Casimir inequalities for the spin-½ Heisenberg dimerized J₁–J₂ chain

Each cell n ∈ ℤ has spins aₙ and bₙ of length ½ (ħ = 1), and

H = Σₙ [−2 aₙ·bₙ + 4 bₙ·aₙ₊₁ + aₙ·aₙ₊₁ + bₙ·bₙ₊₁].

Bound the ground-state energy per cell, e, in exact rationals by adding angular momenta.

Bounds and percentage ranges are rounded outwards (lower ends down, upper ends up). The gap and percentages come from the printed bounds.

Averaged over n, let x = ⟨aₙ·bₙ⟩, y = ⟨bₙ·aₙ₊₁⟩ and z = ⟨aₙ·aₙ₊₁ + bₙ·bₙ₊₁⟩/2, so that e = −2x + 4y + 2z. A block here is two groups of spins, with one coupling inside each and one between them. The pairs in a group of total length A add up to [A(A + 1) − Σs(s + 1)]/2, and groups of lengths A ≥ B have a scalar product in [−B(A + 1), AB]. A block's lowest level, averaged over its images under the lattice's symmetries, is a linear inequality on the means, and a linear program combines these.

Single bonds give x ≤ 1/4, y ≥ −3/4 and z ≥ −3/4, so e ≥ −1/2 − 3 − 3/2 = −5.

Blocks of three spins:
- a₂·(a₁ + b₁) ≥ −½×(1 + 1), so y + z ≥ −1 (the last optimum had −3/2).
Then e = −2x + 2y + 2(y + z) ≥ −1/2 − 3/2 − 2 = −4. An optimal point is x = 1/4, y = −3/4, z = −1/4. Such blocks of four, five or six gain nothing in x, y and z alone.

All two-group blocks of up to six among seven consecutive spins (ordered a₁, b₁, a₂, …), with 9 unknowns, stay at −4.

From above, take products of blocks in which two groups at full length are coupled to their least total spin. The projection theorem gives the moments, and a bond between blocks has their product. Periods of 1, 2, 3 and 4 cells were searched.
- Single spins, repeated every two cells: point a₁, b₁ up and a₂, b₂ down. Then x = 1/4, y = −1/4 and z = −1/4, so e ≤ −2.
- Pairs, repeated every cell: couple b₁ with a₂ to a singlet, so that ⟨b₁·a₂⟩ = −3/4. Then x = 0, y = −3/4 and z = 0, so e ≤ −3.
- Up to four spins: nothing lower was found.

Numerically, weighted clusters of 13 spins certify e ≥ −3.35357 (8 s for the best cluster tried), and a matrix-product state of bond dimension 32 certifies e ≤ −3.35272 (0.7 s). The gap between the rational bounds −4 and −3 is 1.00, about 30% of |e| ≈ 3.35272. By the numerical bounds, the rational lower bound's own error is 64 to 65% of that gap.

The matrix-product state has x = 0.1492, y = −0.6723 and z = −0.1825 (uncertified). Its excess over −4 is the sum of each inequality's slack times its multiplier:

inequality | slack | multiplier | product
x ≤ 1/4 | 0.1008 | 2 | 0.2016
y ≥ −3/4 | 0.0777 | 2 | 0.1554
y + z ≥ −1 | 0.1452 | 2 | 0.2904

These products, from the rounded means, add up to 0.6474.

With coupling J on the z bonds, e = −2x + 4y + 2Jz. Other blocks then matter too:
- a₂·(a₁ + b₁ + a₃) ≥ −½×(3/2 + 1), so y + 2z ≥ −5/4.
- a₂·(a₁ + a₃) ≥ −½×(1 + 1), so z ≥ −1/2.

J | optimal x, y, z | e ≥
0 to 4 | 1/4, −3/4, −1/4 | −7/2 − (1/2)J
4 to 16 | 1/4, −1/4, −1/2 | −3/2 − J